The best order of 4 unequal line charges on a ring

4 classical particles move on a circle of radius 1: 1 of kind A (charge q = 1), 1 of kind B (charge q = 2), 1 of kind C (charge q = 6) and 1 of kind D (charge q = 9). A pair at chord distance r adds −qq′ ln r. Find the order in the ground state, and enclose its energy E₀.

Bounds, including the cost of other orders, are rounded outwards (lower ones down, upper ones up), and the closest rival's energy down and its slack up. Percentages come from the printed bounds.

Clusters first. Each pair is best off diametrically opposite, which gives AB 1 × (−1.3863), AC 1 × (−4.1589), AD 1 × (−6.2383), BC 1 × (−8.3178), BD 1 × (−12.4766), CD 1 × (−37.4299). So E₀ ≥ −70.01. The sum of a triple's three such pair energies has the minimum (certified as below) ABC −11.994 (×1), ABD −17.882 (×1), ACD −43.220 (×1), BCD −49.707 (×1). Each pair lies in 2 triples, and dividing the total by 2 gives E₀ ≥ −61.41.

In a fixed cyclic order a pair's angle θ stays between 0 and 2π, and with r = 2 sin(θ/2) its energy has a second derivative of at least (1/4)qq′. Under shifts δ with Σqδ = 0, the pairs' Taylor terms ½ × (1/4)qq′(δ − δ′)² add up to (9/4)Σqδ², as Σq = 18. So trial angles with net torques G (per radian) bound their whole order by E ≥ E_trial − Σ (1/9)G²/q. Take ACBD at 0, 75, 160, 265 degrees. For each later particle, a row gives the distance, the pair energy and the torque on that particle, each calculated from the angles.
A₁ | 1.218, −1.1809, 3.91 | 1.97, −1.3557, 0.176 | 1.475, −3.4952, −4.123
C₂ | 1.351, −3.6117, 6.548 | 1.992, −37.2241, −2.362
B₃ | 1.587, −8.3099, 6.906
particle | G | slack
A₁ | 0.037 | 0.00015
C₂ | −0.276 | 0.0014
B₃ | −0.182 | 0.0018
D₄ | 0.421 | 0.0022
The rows' pair energies sum to −6.0318 − 40.8358 − 8.3099. The minimum for ACBD is therefore in [−55.1831, −55.1774].

trial for ACBD | lower | upper | gap/(Σ_pairs qq′)
equal spacing | −55.6 | −54.4 | 1.2%
equilibrium rounded to 5° | −55.1831 | −55.1774 | 0.0056%
equilibrium rounded to 1° | −55.18203 | −55.18162 | 0.00041%
equilibrium rounded to 0.1° | −55.1818296 | −55.1818247 | 4.9×10⁻⁶%
Here Σ_pairs qq′ = 101. Measured from the final upper bound, the cluster bounds leave 15% and 6.2%.

The closest rival, ABCD, taken at 0, 40, 125, 270, has the torques 0.191, 0.396, −0.404, −0.184, so it can't go below its energy less its slack, −54.988 − 0.017 = −55.005. Certifying all 3 orders (up to rotation and reflection) at their equilibria, in interval arithmetic, took under 0.01 s.
rank | order | spacings, each to the nearest degree | E, at least
1 | ACBD | 74, 85, 106, 95 | −55.1818288
2 | ABCD | 40, 83, 145, 92 | −54.998
3 | ABDC | 40, 105, 145, 71 | −54.983
The first equilibrium's energy is at most −55.1818287. So −55.1818288 ≤ E₀ ≤ −55.1818287, and the ground state is ACBD. Any inequivalent order costs at least 0.18 more, about 0.18% of Σ_pairs qq′.